Temple and Schur bounds for Fe₃ as a sulfide-bridged triangle

Sites 1, 3 are Fe³⁺ (s = 5/2); site 2 is Fe²⁺ (s = 2). H = Σ J Sᵢ·Sⱼ over 3 bonds (model values, cm⁻¹):
J = 450 on 1–3
J = 200 on 2–3
J = 180 on 1–2
Bound E(S), the lowest energy of total spin S, and find the ground state's spin.

Bounds are rounded outwards (lower ones down, upper ones up), and the terms of Schur's sum are rounded up. Errors and differences come from the printed numbers.

With S(…) summing spins, H is H₀ = 450 S₁·S₃ + 180 S(1,3)·S₂ plus V = 20 S₂·S₃. If S(1,3) has spin a, H₀ has Kambe's levels ε = 135 a(a+1) + 90 S(S+1) − 4477.5. Also 20 S₂·S₃ ≥ −20×2×(5/2 + 1) = −140.

By Weyl, a sector's nth level is at least its nth ε − 140; ρ is this bound for n = 2. Its first Kambe state has ⟨H⟩ = η ≥ E, where each bond of V adds J × projection factors × the dot product of the groups it joins. V's squared elements w to other states follow from 6j symbols, and only nonzero ones are listed. Temple gives E ≥ η − Σw/(ρ − η) if η < ρ. The Schur complement gives E ≥ L if L < ρ and Σ w/(ε − 140 − L) ≤ η − L.

S = 1, 3 multiplets: a = 1 at ε = −4027.5, 2 at −3487.5, 3 at −2677.5.
  η = −4027.5 + 20×(1/2)×(−3) = −4057.5, and ρ = −3627.5.
  To a = 2 at −3487.5: w = 20²×24/5 = 1920
  Temple: E ≥ −4057.5 − 1920/430 ≥ −4061.97.
  Schur: L = −4061.92 works, as 1920/434.42 ≤ 4.42 ≤ 4.42.

S = 2, 5 multiplets: a = 0 at ε = −3937.5, 1 at −3667.5, 2 at −3127.5, 3 at −2317.5, …
  η = −3937.5 + 0 = −3937.5, and ρ = −3807.5.
  To a = 1 at −3667.5: w = 20²×35/2 = 7000
  Temple: E ≥ −3937.5 − 7000/130 ≥ −3991.35.
  Schur: L = −3978.45 works, as 7000/170.95 ≤ 40.948 ≤ 40.95.

Diagonalization certifies −4061.1723 ≤ E(1) ≤ −4061.1722. Errors from that upper end, relative to η − E ≈ −4057.5 + 4061.1722 = 3.6722, with Schur and Ritz keeping the lowest Kambe states exactly:
  Weyl: ≥ −4167.5 (2895%)
  Temple: ≥ −4061.97 (22%)
  1 state: ≥ −4061.92 (20%), ≤ −4057.5 (100%)
  2 states: ≥ −4061.1726 (0.011%), ≤ −4061.1664 (0.16%)
Second-order perturbation theory, −4057.5 − 1920/540 ≈ −4061.06, is too high by 3.1% of η − E.

For other spins Weyl gives E(0) ≥ −3807.5 from a = 2, E(3) ≥ −3267.5 from a = 1, E(4) ≥ −2007.5 from a = 2, and no less for the rest. So S = 1 is lowest, by between −3978.45 + 4061.1722 = 82.7222 and −3937.5 + 4061.1723 = 123.6723 cm⁻¹.